Lowest energy at 10 flux quanta per cell in a hexagonal lattice with plane group p31m

A spinless charge in the infinite plane has H = (−i∇ − A)² + V, with

V = −0.3 C₁ − 0.3 C₂ − 0.2 C₃
C₁ = cos(2x − y) + cos(x − 2y) + cos(x + y)
C₂ = sin(2x − y) − sin(x − 2y) − sin(x + y)
C₃ = cos(3x − 2y) + cos(3x − y) + cos(2x − 3y) + cos(2x + y) + cos(x − 3y) + cos(x + 2y)

The coordinates are the phases bᵢ·r of the cell's reciprocal basis, so ∇² = ∂x² + ∂x∂y + ∂y², with energies in units of ħ²b₁²/2m. Reciprocal vectors G = (h, j) have integer entries, and |G|² = h² + hj + j². Lengths are in units of 1/b₁. The field B = curl A is uniform, and B times the cell's area is 2π × 10. Bound the bottom E₀ of the spectrum.

Bounds are rounded outwards (lower ones down, upper ones up) unless marked ≈, and the factors exp(−X/2) and √(1 − exp(−X)) below are rounded up. Percentages come from the printed numbers.

The cell's area is 4π²/√0.75, so B ≈ 1.378322, and without V the Landau levels are (2n + 1)B. Term by term V ≥ −(0.3×3 + 0.3×3 + 0.2×6) = −3, and subdividing the cell proves V ≥ v = −2.11. Hence E₀ ≥ B + v ≥ −0.732. By the diamagnetic inequality, E₀ is also at least its value with no field, which plane waves put above −0.105. To mix the two, let K = (−i∇ − A)² ≥ B and write H = 0.6K + (0.4K + V). The bracket is at least the bottom of −0.4∇² + V, which plane waves put above −0.370. So E₀ ≥ 0.6B − 0.370 ≥ 0.456, better than either.

Let P project on the lowest Landau level. It turns a wave exp(iG·r) into exp(−X/2) times a unitary, with X = |G|²/2B. These are the waves of V and V²:

wave | G² | sum of coefficients' sizes ≤ | X | exp(−X/2) ≤
C₁ | 3 | 3 | 1.088 | 0.581
C₂ | 3 | 3 | 1.088 | 0.581
C₃ | 7 | 6 | 2.54 | 0.281
C₄ = cos x + cos y + cos(x − y) | 1 | 3 | 0.363 | 0.835
C₅ = cos 2x + cos 2y + cos(2x − 2y) | 4 | 3 | 1.45 | 0.485
C₆ = sin(3x − 2y) + sin(3x − y) − sin(2x − 3y) − sin(2x + y) − sin(x − 3y) − sin(x + 2y) | 7 | 6 | 2.54 | 0.281
C₇ = cos 3x + cos 3y + cos(3x − 3y) | 9 | 3 | 3.26 | 0.196
C₈ = cos(4x − 2y) + cos(2x − 4y) + cos(2x + 2y) | 12 | 3 | 4.35 | 0.114
C₉ = sin(4x − 2y) − sin(2x − 4y) − sin(2x + 2y) | 12 | 3 | 4.35 | 0.114
C₁₀ = cos(4x − 3y) + cos(4x − y) + cos(3x − 4y) + cos(3x + y) + cos(x − 4y) + cos(x + 3y) | 13 | 6 | 4.72 | 0.095
C₁₁ = sin(4x − 3y) + sin(4x − y) − sin(3x − 4y) − sin(3x + y) − sin(x − 4y) − sin(x + 3y) | 13 | 6 | 4.72 | 0.095
C₁₂ = cos 4x + cos 4y + cos(4x − 4y) | 16 | 3 | 5.804 | 0.055
C₁₃ = cos(5x − 3y) + cos(5x − 2y) + cos(3x − 5y) + cos(3x + 2y) + cos(2x − 5y) + cos(2x + 3y) | 19 | 6 | 6.89 | 0.032
C₁₄ = sin(5x − 3y) + sin(5x − 2y) − sin(3x − 5y) − sin(3x + 2y) − sin(2x − 5y) − sin(2x + 3y) | 19 | 6 | 6.89 | 0.032
C₁₅ = cos(5x − 4y) + cos(5x − y) + cos(4x − 5y) + cos(4x + y) + cos(x − 5y) + cos(x + 4y) | 21 | 6 | 7.62 | 0.023
C₁₆ = cos 5x + cos 5y + cos(5x − 5y) | 25 | 3 | 9.07 | 0.011
C₁₇ = cos(6x − 3y) + cos(3x − 6y) + cos(3x + 3y) | 27 | 3 | 9.79 | 0.008
C₁₈ = cos(6x − 4y) + cos(6x − 2y) + cos(4x − 6y) + cos(4x + 2y) + cos(2x − 6y) + cos(2x + 4y) | 28 | 6 | 10.2 | 0.007

So ‖PVP‖ ≤ 0.9×0.581 + 0.9×0.581 + 1.2×0.281 = 1.383. Each wave leaks out of the level with amplitude √(1 − exp(−X)), so the squared coupling to higher levels is at most (0.9×0.815 + 0.9×0.815 + 1.2×0.96)² ≤ 6.86. It's also at most ‖PV²P‖, and
V² = 0.39 + 0.04 C₁ − 0.18 C₂ + 0.1 C₃ + 0.16 C₄ + 0.12 C₅ − 0.06 C₆ + 0.18 C₇ + 0.04 C₈ + 0.09 C₉ + 0.06 C₁₀ − 0.06 C₁₁ + 0.16 C₁₂ + 0.06 C₁₃ + 0.06 C₁₄ + 0.04 C₁₅ + 0.04 C₁₆ + 0.04 C₁₇ + 0.02 C₁₈
makes that at most 0.39 + 0.12×0.581 + 0.54×0.581 + 0.6×0.281 + 0.48×0.835 + 0.36×0.485 + 0.36×0.281 + 0.54×0.196 + 0.12×0.114 + 0.27×0.114 + 0.36×0.095 + 0.36×0.095 + 0.48×0.055 + 0.36×0.032 + 0.36×0.032 + 0.24×0.023 + 0.12×0.011 + 0.12×0.008 + 0.12×0.007 ≤ 1.90. The two blocks of H are at least B − 1.383 ≥ −0.0047 and 3B + v ≥ 2.0249. The 2×2 matrix with that diagonal and squared coupling 1.9 gives E₀ ≥ −0.702, which is no improvement. From above, the level's Gaussian state damps each wave by exp(−X). Centred at (0, 0)π, where C₁ ≈ 3.00, C₂ ≈ 0 and C₃ ≈ 6.00, it gives E₀ ≤ 0.981.

The unitaries for (1, 0) and (0, 1) commute up to exp(±2πi × 1/10), so they reduce to 10×10 clock and shift matrices, times phases exp(iθ₁) and exp(iθ₂). Now let P keep N levels. At each θ, Ritz's method gives an upper bound. Any E < (2N + 1)B + v is a lower one if no eigenvalue falls below it on subtracting [PV²P − (PVP)²]/[(2N + 1)B + v − E] (Schur). The best state's energy is stationary in θ, so a grid of half-spacing δ misses it by at most ½Σ|V(G)|(|h| + |j|)²δ² ≈ 14.7δ², an allowance that the lower bounds include.

N | (2N + 1)B + v | E₀ ≥ | E₀ ≤ | width/(B − E₀) | allowance for θ | time
1 | 2.02 | 0.487 | 0.944 | 78% | 0.0045 | 0.2 s
2 | 4.78 | 0.739 | 0.860 | 21% | 0.00050 | 2.1 s
4 | 10.29 | 0.787 | 0.800 | 2.2% | 0.00050 | 3.5 s
8 | 21.32 | 0.79009 | 0.79073 | 0.11% | 0.00050 | 14 s

So 0.79009 ≤ E₀ ≤ 0.79073, and the lattice lowers the energy by between 0.58759 and 0.58824. The lowest level's upper bound alone finds 74% of the proved 0.58759. At other fields:

flux quanta | B | E₀ | B − E₀
0 | 0 | [−0.105, −0.104] | [0.104, 0.105]
5 | 0.6892 | [0.344, 0.347] | [0.342, 0.346]
10 | 1.378322 | [0.79009, 0.79073] | [0.58759, 0.58824]
20 | 2.7566 | [1.796, 1.798] | [0.958, 0.961]